Which orbitals need the T2′ condition

Example 1: the triplet C₂H₄S (SMILES [CH]CS), in the valence orbitals of 6-31G

The triplet C₂H₄S (SMILES [CH]CS, with its heavy atoms numbered from the left). Its nuclei are fixed at these points, in Å:
C1 0.197 −0.399 −1.701
C2 −0.103 0.583 −0.783
S 0.056 −0.062 1.098
H4 −0.312 −1.274 −2.039
H5 −1.138 0.949 −0.767
H6 0.596 1.416 −0.745
H7 −0.607 −1.195 0.886
We keep 18 electrons in 16 localized ROHF/6-31G valence orbitals of the triplet, freeze 14 core electrons and leave out everything beyond the span of the intrinsic atomic orbitals (built on a minimal ANO-RCC basis). Filled in Hartree–Fock: 1 = σ(C1–C2), 2 = σ(C1–H4), 3 = σ(C2–S), 4 = σ(C2–H5), 5 = σ(C2–H6), 6 = sp(S), 7 = p(S), 8 = σ(S–H7). Half filled: 9 = sp(C1), 10 = p(C1). Empty: 11 = σ*(C1–C2), 12 = σ*(C1–H4), 13 = σ*(C2–S), 14 = σ*(C2–H5), 15 = σ*(C2–H6), 16 = σ*(S–H7).

H is the Hamiltonian in these orbitals, defined by its integrals rounded to doubles, and E₀ is its lowest triplet energy, in this finite basis and not the continuum. Energies are in millihartree, measured from the Hartree–Fock energy, rounded to −475.39190 hartree. Hartree–Fock means the solution that our iterations reach, which need not be the lowest. Bounds are proved, rounding errors included, and other numbers are only computed. The bounds are rounded outwards, and the windows between them come from the printed numbers, as do percentages. A solve can stop short of its optimum, usually by under 0.1 millihartree, so two solves of the same program can differ slightly.

A lower bound L comes from a semidefinite program that writes H − L as a sum of squares, plus terms that vanish at this electron number and spin. The P, Q and G conditions supply the squares O†O in which O is a sum of terms a_p a_q (P), of terms a†_p a†_q (Q), or of terms a†_p a_q and a constant (G). The T2′ condition supplies (C + u)†(C + u) + (C + v)(C + v)†, whose three-body parts cancel. Here C is a sum of cubic terms a†_p a_q a_r, and u and v are sums of single annihilators. We take the state with S_z = S, and use the terms of T2′ that change S_z by ½. The dual program minimizes the energy over one- and two-electron density matrices that give the vanishing terms a zero mean and no allowed square a negative one. No real state need have these relaxed density matrices. A square's mean is a quadratic form in its coefficients, so each condition says that this form's matrix has no negative eigenvalue. To write it, we normal-order the terms with respect to Hartree–Fock, and count distinct products of spin-orbital operators as orthonormal.

An upper bound comes from a trial state, for which we try two or more choices of orbitals and starting point, suggested by a rough solve with T2′, and keep the most promising. Apart from the bound, we compute the state's second-order perturbation correction, from a random sample of its terms if there are too many to sum.

A selected-CI trial state of about 500,000 determinants in localized orbitals gives E₀ ≤ −139.0, and second-order perturbation theory would lower its energy by 0.07. P, Q and G give E₀ ≥ −181.0, so the window between the bounds is 42.0 wide.

The whole T2′ matrix has rows for 16³ = 4096 index triples pqr. It gives E₀ ≥ −140.2, a window of 1.2. To see which orbitals it needs, we now allow only the triples with all three indices in a set A, and let u and v range over all orbitals. Each round tries adding each group of orbitals to A, and also loosening the rule so that a triple needs one index fewer in A, and keeps the change that gains most per new triple. We stop once we have 94% of the whole matrix's gain or 70% of its triples, or when only one group is left. A group's change in occupation is the sum of |occupation − Hartree–Fock occupation| over its orbitals.
group | orbitals | change in occupation in the trial state | in the relaxed density matrices of P, Q and G
σ(C1–C2) | 1, 11 | 0.041 | 0.059
σ(C1–H4) | 2, 12 | 0.045 | 0.057
σ(C2–S) | 3, 13 | 0.114 | 0.150
σ(C2–H5) | 4, 14 | 0.049 | 0.065
σ(C2–H6) | 5, 15 | 0.048 | 0.063
sp(S) | 6 | 0.010 | 0.015
p(S) | 7 | 0.002 | 0.019
σ(S–H7) | 8, 16 | 0.057 | 0.068
sp(C1) | 9 | 0.001 | 0.008
p(C1) | 10 | 0.003 | 0.003

Before trying a change, we find the lowest and the fifth-lowest eigenvalue of the enlarged T2′ matrix at the present relaxed density matrices, in thousandths. A negative eigenvalue is a violation, and any above −0.05 is shown as 0. We also find the excess pair energy: how much lower the relaxed density matrices put the mean of H's double excitations ij → ab, from occupied to empty orbitals, than the trial state does. It counts the excitations whose four indices would contain an allowed triple for the first time. We leave it out where it is negligible for every change, and altogether if the relaxed one-electron density matrix, with either none or all of the triples, is far from the trial state's.

We start with σ(C2–S) and σ(S–H7), where the trial state changes the occupations most. That allows 4³ = 64 triples and gives E₀ ≥ −180.8, a window of 41.8.

Round 1, with A = {3, 8, 13, 16}.
change | new triples | lowest eigenvalue | fifth | excess pair energy
σ(C1–C2) | 152 | −2.2 | −1.8 | 5.1
σ(C1–H4) | 152 | −1.9 | −1.5 | 2.4
σ(C2–H5) | 152 | −3.3 | −2.4 | 4.4
σ(C2–H6) | 152 | −5.5 | −3.3 | 4.7
sp(S) | 61 | −2.4 | −1.6 | 1.0
p(S) | 61 | −1.0 | −0.5 | 0.6
sp(C1) | 61 | −0.6 | −0.3 | 0.2
p(C1) | 61 | −2.5 | −1.7 | 0.1
looser rule | 576 | −5.9 | −5.2 | 4.9
Gains (here and below, from the unrounded bounds), largest first: looser rule 2.1, σ(C2–H6) 0.71, sp(S) 0.70, σ(C2–H5) 0.41, p(C1) 0.22, σ(C1–C2) 0.18, p(S) 0.09, σ(C1–H4) 0.04, sp(C1) 0.04.
We add sp(S), which allows 5³ = 125 triples and gives E₀ ≥ −180.1, a window of 41.1.

Round 2, with A = {3, 6, 8, 13, 16}.
change | new triples | lowest eigenvalue | fifth | excess pair energy
σ(C1–C2) | 218 | −2.9 | −2.5 | 5.2
σ(C1–H4) | 218 | −3.5 | −2.5 | 2.5
σ(C2–H5) | 218 | −4.0 | −2.9 | 4.5
σ(C2–H6) | 218 | −6.5 | −4.4 | 4.7
p(S) | 91 | −1.5 | −0.9 | 0.7
sp(C1) | 91 | −1.2 | −0.7 | 0.3
p(C1) | 91 | −3.4 | −2.5 | 0.1
looser rule | 825 | −7.1 | −5.7 | 4.2
Gains, largest first: looser rule 2.1, σ(C2–H6) 1.1, σ(C2–H5) 0.59, p(C1) 0.42, p(S) 0.40, σ(C1–C2) 0.36, σ(C1–H4) 0.09, sp(C1) 0.09.
We add σ(C2–H6), which allows 7³ = 343 triples and gives E₀ ≥ −179.0, a window of 40.0.

Round 3, with A = {3, 5, 6, 8, 13, 15, 16}.
change | new triples | lowest eigenvalue | fifth | excess pair energy
σ(C1–C2) | 386 | −5.9 | −5.3 | 10.2
σ(C1–H4) | 386 | −4.9 | −3.9 | 2.8
σ(C2–H5) | 386 | −7.8 | −6.0 | 8.8
p(S) | 169 | −1.8 | −1.1 | 0.7
sp(C1) | 169 | −3.2 | −2.1 | 0.4
p(C1) | 169 | −4.3 | −3.0 | 0.3
looser rule | 1323 | −11.0 | −9.8 | 8.1
Gains, largest first: looser rule 7.5, σ(C2–H5) 3.1, σ(C1–C2) 2.1, p(C1) 0.86, sp(C1) 0.66, σ(C1–H4) 0.59, p(S) 0.59.
We add σ(C2–H5), which allows 9³ = 729 triples and gives E₀ ≥ −175.9, a window of 36.9.

Round 4, with A = {3–6, 8, 13–16}.
change | new triples | lowest eigenvalue | fifth | excess pair energy
σ(C1–C2) | 602 | −13.0 | −9.3 | 7.5
σ(C1–H4) | 602 | −7.1 | −5.1 | 3.2
p(S) | 271 | −2.0 | −1.7 | 0.7
sp(C1) | 271 | −5.2 | −3.9 | 0.6
p(C1) | 271 | −6.0 | −4.4 | 0.4
looser rule | 1701 | −15.9 | −12.7 | 4.8
Gains, largest first: looser rule 14.2, σ(C1–C2) 9.9, p(C1) 2.0, sp(C1) 1.9, σ(C1–H4) 1.5, p(S) 1.0.
We add σ(C1–C2), which allows 11³ = 1331 triples and gives E₀ ≥ −166.0, a window of 27.0.

Round 5, with A = {1, 3–6, 8, 11, 13–16}.
change | new triples | lowest eigenvalue | fifth | excess pair energy
σ(C1–H4) | 866 | −12.5 | −7.5 | 4.9
p(S) | 397 | −2.7 | −2.0 | 0.5
sp(C1) | 397 | −5.9 | −4.4 | 1.4
p(C1) | 397 | −7.7 | −5.4 | 0.8
looser rule | 1815 | −16.4 | −11.5 | 3.5
Gains, largest first: looser rule 14.0, σ(C1–H4) 7.1, sp(C1) 4.4, p(C1) 4.3, p(S) 1.6.
We add sp(C1), which allows 12³ = 1728 triples and gives E₀ ≥ −161.6, a window of 22.6.

Round 6, with A = {1, 3–6, 8, 9, 11, 13–16}.
change | new triples | lowest eigenvalue | fifth | excess pair energy
σ(C1–H4) | 1016 | −16.5 | −10.7 | 4.1
p(S) | 469 | −3.2 | −2.0 | 0.5
p(C1) | 469 | −9.6 | −6.2 | 0.6
looser rule | 1728 | −16.3 | −11.3 | 2.8
Gains, largest first: looser rule 13.4, σ(C1–H4) 11.6, p(C1) 6.0, p(S) 1.8.
We add p(C1), which allows 13³ = 2197 triples and gives E₀ ≥ −155.7, a window of 16.7.

Round 7, with A = {1, 3–6, 8–11, 13–16}.
change | new triples | lowest eigenvalue | fifth | excess pair energy
σ(C1–H4) | 1178 | −17.1 | −11.8 | 3.6
p(S) | 547 | −3.2 | −2.2 | 0.5
looser rule | 1521 | −12.4 | −8.0 | 2.7
Gains, largest first: σ(C1–H4) 14.2, looser rule 10.8, p(S) 2.5.
We add σ(C1–H4), which allows 15³ = 3375 triples and gives E₀ ≥ −141.5, a window of 2.5.

So 82% of the triples gain 39.5 of the possible 40.8, or 97%.

Example 2: the thioformyl radical with its C–S bond stretched to 2.05 Å, in 6-31G

The definitions and methods carry over from above, with every symbol now referring to this example.

The thioformyl radical (CHS, SMILES [CH]=S), with its C–S bond stretched from 1.56 to 2.05 Å. Its nuclei are fixed at these points, in Å:
C 0.188 1.384 0
S −0.035 −0.653 0
H −0.57 2.148 0
We keep 11 electrons in 18 localized ROHF/6-31G orbitals of the doublet, and freeze 12 core electrons. Filled in Hartree–Fock: 1 = σ(C–S), 2 = πz(C–S), 3 = σ(C–H), 4 = s(S), 5 = p(S). Half filled: 6 = sp(C). Empty: 7 = σ*(C–S), 8 = πz*(C–S), 9 = σ*(C–H). Outer (empty, and beyond the valence shells): 10–13 = s, px, py, pz on C; 14–17 = s, px, py, pz on S; 18 = s on H.

H is the Hamiltonian in these orbitals, defined by its integrals rounded to doubles, and E₀ is its lowest doublet energy, in this finite basis and not the continuum. Energies are in millihartree, measured from the Hartree–Fock energy, rounded to −435.74432 hartree.

A selected-CI trial state of about 1.8 million determinants in localized orbitals gives E₀ ≤ −189.7, and second-order perturbation theory would lower its energy by 0.07. P, Q and G give E₀ ≥ −241.1, so the window between the bounds is 51.4 wide.

The whole T2′ matrix has rows for 18³ = 5832 index triples pqr. It gives E₀ ≥ −193.2, a window of 3.5. To see which orbitals it needs, we now allow only the triples with at least two indices in a set A, and let u and v range over all orbitals. Each round tries adding each group of orbitals to A, and keeps the change that gains most.
group | orbitals | change in occupation in the trial state | in the relaxed density matrices of P, Q and G
σ(C–S) | 1, 7 | 0.239 | 0.284
πz(C–S) | 2, 8 | 0.596 | 0.659
σ(C–H) | 3, 9 | 0.067 | 0.098
s(S) | 4 | 0.019 | 0.029
p(S) | 5 | 0.087 | 0.196
sp(C) | 6 | 0.034 | 0.007
outer(C) | 10–13 | 0.021 | 0.031
outer(S) | 14–17 | 0.032 | 0.054
outer(H) | 18 | 0.003 | 0.005

We start with πz(C–S), where the trial state changes the occupations most. That allows 2³ + 3·2²·16 = 200 triples and gives E₀ ≥ −240.4, a window of 50.7.

Round 1, with A = {2, 8}.
change | new triples | lowest eigenvalue | fifth | excess pair energy
σ(C–S) | 536 | −15.5 | −12.9 | 9.7
σ(C–H) | 536 | −11.7 | −9.2 | 7.0
s(S) | 232 | −3.9 | −2.6 | 4.9
p(S) | 232 | −10.1 | −4.6 | 1.8
sp(C) | 232 | −8.5 | −5.6 | 0.7
outer(C) | 1312 | −5.0 | −2.5 | 4.7
outer(S) | 1312 | −7.0 | −4.1 | 7.5
outer(H) | 232 | −1.1 | −0.5 | 0.5
Gains (here and below, from the unrounded bounds), largest first: σ(C–H) 4.1, σ(C–S) 4.0, outer(S) 3.4, outer(C) 1.6, s(S) 0.68, sp(C) 0.68, p(S) 0.65, outer(H) 0.04.
We add σ(C–H), which allows 4³ + 3·4²·14 = 736 triples and gives E₀ ≥ −236.3, a window of 46.6.

Round 2, with A = {2, 3, 8, 9}.
change | new triples | lowest eigenvalue | fifth | excess pair energy
σ(C–S) | 776 | −22.2 | −14.8 | 9.9
s(S) | 364 | −4.0 | −3.6 | 5.2
p(S) | 364 | −10.1 | −6.0 | 2.6
sp(C) | 364 | −15.2 | −11.1 | 2.2
outer(C) | 1696 | −5.5 | −3.0 | 3.9
outer(S) | 1696 | −8.1 | −4.6 | 7.8
outer(H) | 364 | −1.6 | −0.8 | 0.1
Gains, largest first: σ(C–S) 11.3, sp(C) 5.6, outer(C) 5.1, outer(S) 5.1, p(S) 2.4, s(S) 1.6, outer(H) 0.83.
We add σ(C–S), which allows 6³ + 3·6²·12 = 1512 triples and gives E₀ ≥ −225.0, a window of 35.3.

Round 3, with A = {1–3, 7–9}.
change | new triples | lowest eigenvalue | fifth | excess pair energy
s(S) | 448 | −5.3 | −4.1 | 5.3
p(S) | 448 | −12.5 | −8.8 | 3.2
sp(C) | 448 | −16.9 | −11.7 | 2.1
outer(C) | 1888 | −4.6 | −3.1 | 3.5
outer(S) | 1888 | −11.5 | −6.3 | 7.9
outer(H) | 448 | −1.7 | −0.8 | 0.2
Gains, largest first: outer(S) 10.1, sp(C) 8.8, outer(C) 7.4, p(S) 5.9, s(S) 4.9, outer(H) 1.3.
We add outer(S), which allows 10³ + 3·10²·8 = 3400 triples and gives E₀ ≥ −214.9, a window of 25.2.

Round 4, with A = {1–3, 7–9, 14–17}.
change | new triples | lowest eigenvalue | fifth | excess pair energy
s(S) | 472 | −4.2 | −3.6 | 1.1
p(S) | 472 | −12.0 | −7.9 | 1.2
sp(C) | 472 | −14.9 | −10.0 | 2.1
outer(C) | 1696 | −4.5 | −3.4 | 3.6
outer(H) | 472 | −1.6 | −0.7 | 0.2
Gains, largest first: sp(C) 10.1, outer(C) 8.6, p(S) 7.6, s(S) 4.5, outer(H) 1.4.
We add sp(C), which allows 11³ + 3·11²·7 = 3872 triples and gives E₀ ≥ −204.8, a window of 15.1.

Round 5, with A = {1–3, 6–9, 14–17}.
change | new triples | lowest eigenvalue | fifth | excess pair energy
s(S) | 448 | −3.7 | −2.9 | 1.0
p(S) | 448 | −4.0 | −2.6 | 1.5
outer(C) | 1528 | −4.0 | −3.0 | 2.0
outer(H) | 448 | −1.3 | −0.7 | 0.0
Gains, largest first: outer(C) 7.2, p(S) 5.3, s(S) 4.0, outer(H) 1.2.
We add outer(C), which allows 15³ + 3·15²·3 = 5400 triples and gives E₀ ≥ −197.6, a window of 7.9.

So 93% of the triples gain 43.5 of the possible 47.9, or 91%.

Example 3: ethylene beside the allyl radical, 2.70 Å apart (doublet), in the valence orbitals of 6-31G

The definitions and methods carry over from above, with every symbol now referring to this example.

Ethylene beside the allyl radical, stacked in parallel 2.70 Å apart (atoms 1 to 6 are the first one's). Its nuclei are fixed at these points, in Å:
C1 −1.592 0 0.658
C2 −1.592 0 −0.658
H3 −1.592 0.914 1.229
H4 −1.592 −0.914 1.229
H5 −1.592 −0.914 −1.229
H6 −1.592 0.914 −1.229
C7 1.108 0.196 −1.213
C8 1.108 −0.445 0
C9 1.108 0.196 1.213
H10 1.108 1.271 −1.269
H11 1.108 −0.348 −2.139
H12 1.108 −1.529 0
H13 1.108 1.271 1.269
H14 1.108 −0.348 2.139
We keep 29 electrons in 29 localized ROHF/6-31G valence orbitals of the doublet, freeze 10 core electrons and leave out everything beyond the span of the intrinsic atomic orbitals (built on a minimal ANO-RCC basis). Filled in Hartree–Fock: 1 = σ(C1–C2), 2 = π(C1–C2), 3 = σ(C1–H3), 4 = σ(C1–H4), 5 = σ(C2–H5), 6 = σ(C2–H6), 7 = σ(C7–C8), 8 = πx(C7–C8–C9), 9 = σ(C7–H10), 10 = σ(C7–H11), 11 = σ(C8–C9), 12 = σ(C8–H12), 13 = σ(C9–H13), 14 = σ(C9–H14). Half filled: 15 = px(C7) − px(C9). Empty: 16 = σ*(C1–C2), 17 = π*(C1–C2), 18 = σ*(C1–H3), 19 = σ*(C1–H4), 20 = σ*(C2–H5), 21 = σ*(C2–H6), 22 = σ*(C7–C8), 23 = πx*(C7–C8–C9), 24 = σ*(C7–H10), 25 = σ*(C7–H11), 26 = σ*(C8–C9), 27 = σ*(C8–H12), 28 = σ*(C9–H13), 29 = σ*(C9–H14).

H is the Hamiltonian in these orbitals, defined by its integrals rounded to doubles, and E₀ is its lowest doublet energy, in this finite basis and not the continuum. Energies are in millihartree, measured from the Hartree–Fock energy, rounded to −194.37487 hartree.

A selected-CI trial state of about 1 million determinants in localized orbitals gives E₀ ≤ −350.0, and second-order perturbation theory would lower its energy by 2.2. P, Q and G give E₀ ≥ −473.0, so the window between the bounds is 123.0 wide.

The whole T2′ matrix has rows for 29³ = 24389 index triples pqr. It gives E₀ ≥ −355.3, a window of 5.3. To see which orbitals it needs, we now allow only the triples with at least two indices in a set A, and let u and v range over all orbitals. Each round tries adding each group of orbitals to A, and keeps the change that gains most. Where two tries are the same up to symmetry, we may solve just one.
group | orbitals | change in occupation in the trial state | in the relaxed density matrices of P, Q and G
σ(C1–C2) | 1, 16 | 0.037 | 0.054
π(C1–C2) | 2, 17 | 0.165 | 0.241
C1–H bonds | 3, 4, 18, 19 | 0.085 | 0.119
C2–H bonds | 5, 6, 20, 21 | 0.085 | 0.119
σ(C7–C8) | 7, 22 | 0.040 | 0.061
πx(C7–C8–C9) | 8, 23 | 0.174 | 0.209
C7–H bonds | 9, 10, 24, 25 | 0.085 | 0.120
σ(C8–C9) | 11, 26 | 0.040 | 0.061
σ(C8–H12) | 12, 27 | 0.044 | 0.063
C9–H bonds | 13, 14, 28, 29 | 0.085 | 0.120
mixed(15) | 15 | 0.002 | 0.027

We start with πx(C7–C8–C9), where the trial state changes the occupations most. That allows 2³ + 3·2²·27 = 332 triples and gives E₀ ≥ −472.5, a window of 122.5.

Round 1, with A = {8, 23}.
change | new triples | lowest eigenvalue | fifth | excess pair energy
σ(C1–C2) | 932 | −6.1 | −5.7 | 12.6
π(C1–C2) | 932 | −11.9 | −9.8 | 17.2
C1–H bonds | 2368 | −12.5 | −11.9 | 17.3
C2–H bonds | 2368 | −12.5 | −11.9 | 17.3
σ(C7–C8) | 932 | −8.2 | −7.6 | 12.2
C7–H bonds | 2368 | −19.3 | −14.1 | 17.5
σ(C8–C9) | 932 | −8.3 | −7.6 | 12.2
σ(C8–H12) | 932 | −7.7 | −7.4 | 7.3
C9–H bonds | 2368 | −19.3 | −14.1 | 17.5
mixed(15) | 397 | −12.8 | −10.4 | 8.3
Gains (here and below, from the unrounded bounds), largest first: C7–H bonds 14.0, C9–H bonds 14.0, C1–H bonds 9.9, C2–H bonds 9.9, σ(C7–C8) 5.3, σ(C8–C9) 5.3, σ(C8–H12) 5.2, mixed(15) 4.1, σ(C1–C2) 2.6, π(C1–C2) 2.5.
We add C7–H bonds, which allows 6³ + 3·6²·23 = 2700 triples and gives E₀ ≥ −458.5, a window of 108.5.

Round 2, with A = {8–10, 23–25}.
change | new triples | lowest eigenvalue | fifth | excess pair energy
σ(C1–C2) | 1844 | −6.8 | −6.2 | 12.6
π(C1–C2) | 1844 | −16.8 | −11.6 | 17.1
C1–H bonds | 4000 | −15.3 | −14.2 | 17.4
C2–H bonds | 4000 | −16.3 | −14.6 | 17.3
σ(C7–C8) | 1844 | −10.2 | −9.6 | 9.6
σ(C8–C9) | 1844 | −9.1 | −8.7 | 13.0
σ(C8–H12) | 1844 | −11.3 | −8.8 | 7.9
C9–H bonds | 4000 | −21.8 | −16.5 | 17.6
mixed(15) | 877 | −12.3 | −9.7 | 5.7
Gains, largest first: C9–H bonds 16.7, σ(C7–C8) 10.9, C2–H bonds 10.5, C1–H bonds 10.3, σ(C8–C9) 8.5, σ(C8–H12) 8.3, mixed(15) 6.5, π(C1–C2) 3.9, σ(C1–C2) 2.9.
We add C9–H bonds, which allows 10³ + 3·10²·19 = 6700 triples and gives E₀ ≥ −441.7, a window of 91.7.

Round 3, with A = {8–10, 13, 14, 23–25, 28, 29}.
change | new triples | lowest eigenvalue | fifth | excess pair energy
σ(C1–C2) | 2372 | −7.2 | −6.6 | 12.7
π(C1–C2) | 2372 | −19.1 | −11.8 | 17.0
C1–H bonds | 4864 | −17.6 | −15.9 | 17.3
C2–H bonds | 4864 | −17.6 | −16.0 | 17.3
σ(C7–C8) | 2372 | −10.1 | −9.8 | 9.7
σ(C8–C9) | 2372 | −10.1 | −9.8 | 9.7
σ(C8–H12) | 2372 | −12.3 | −9.3 | 8.1
mixed(15) | 1165 | −11.0 | −8.7 | 3.4
Gains, largest first: σ(C7–C8) 12.8, σ(C8–C9) 12.8, C1–H bonds 10.9, C2–H bonds 10.9, σ(C8–H12) 10.4, mixed(15) 7.6, π(C1–C2) 5.0, σ(C1–C2) 3.2.
We add σ(C7–C8), which allows 12³ + 3·12²·17 = 9072 triples and gives E₀ ≥ −428.9, a window of 78.9.

Round 4, with A = {7–10, 13, 14, 22–25, 28, 29}.
change | new triples | lowest eigenvalue | fifth | excess pair energy
σ(C1–C2) | 2492 | −7.1 | −6.6 | 12.6
π(C1–C2) | 2492 | −18.7 | −11.5 | 16.8
C1–H bonds | 5008 | −17.4 | −16.3 | 17.3
C2–H bonds | 5008 | −17.2 | −16.2 | 17.3
σ(C8–C9) | 2492 | −10.2 | −8.8 | 7.9
σ(C8–H12) | 2492 | −10.6 | −9.7 | 6.6
mixed(15) | 1237 | −10.3 | −7.9 | 1.9
Gains, largest first: σ(C8–C9) 14.1, σ(C8–H12) 12.3, C2–H bonds 11.2, C1–H bonds 11.1, mixed(15) 6.7, π(C1–C2) 5.4, σ(C1–C2) 3.3.
We add σ(C8–C9), which allows 14³ + 3·14²·15 = 11564 triples and gives E₀ ≥ −414.8, a window of 64.8.

Round 5, with A = {7–11, 13, 14, 22–26, 28, 29}.
change | new triples | lowest eigenvalue | fifth | excess pair energy
σ(C1–C2) | 2516 | −7.2 | −6.5 | 12.6
π(C1–C2) | 2516 | −17.5 | −11.4 | 16.6
C1–H bonds | 4960 | −16.5 | −15.9 | 17.2
C2–H bonds | 4960 | −16.6 | −16.0 | 17.2
σ(C8–H12) | 2516 | −9.5 | −7.1 | 2.5
mixed(15) | 1261 | −9.8 | −7.1 | 0.6
Gains, largest first: C1–H bonds 11.3, C2–H bonds 11.3, σ(C8–H12) 8.9, π(C1–C2) 5.6, mixed(15) 5.0, σ(C1–C2) 3.5.
We add C1–H bonds, which allows 18³ + 3·18²·11 = 16524 triples and gives E₀ ≥ −403.5, a window of 53.5.

Round 6, with A = {3, 4, 7–11, 13, 14, 18, 19, 22–26, 28, 29}.
change | new triples | lowest eigenvalue | fifth | excess pair energy
σ(C1–C2) | 2276 | −6.9 | −6.7 | 11.1
π(C1–C2) | 2276 | −17.3 | −10.9 | 12.2
C2–H bonds | 4288 | −16.4 | −15.0 | 20.7
σ(C8–H12) | 2276 | −9.3 | −7.0 | 2.4
mixed(15) | 1165 | −8.7 | −6.3 | 0.5
Gains, largest first: C2–H bonds 17.3, π(C1–C2) 12.0, σ(C8–H12) 9.0, σ(C1–C2) 8.6, mixed(15) 5.5.
We add C2–H bonds, which allows 22³ + 3·22²·7 = 20812 triples and gives E₀ ≥ −386.1, a window of 36.1.

So 85% of the triples gain 86.9 of the possible 117.7, or 74%.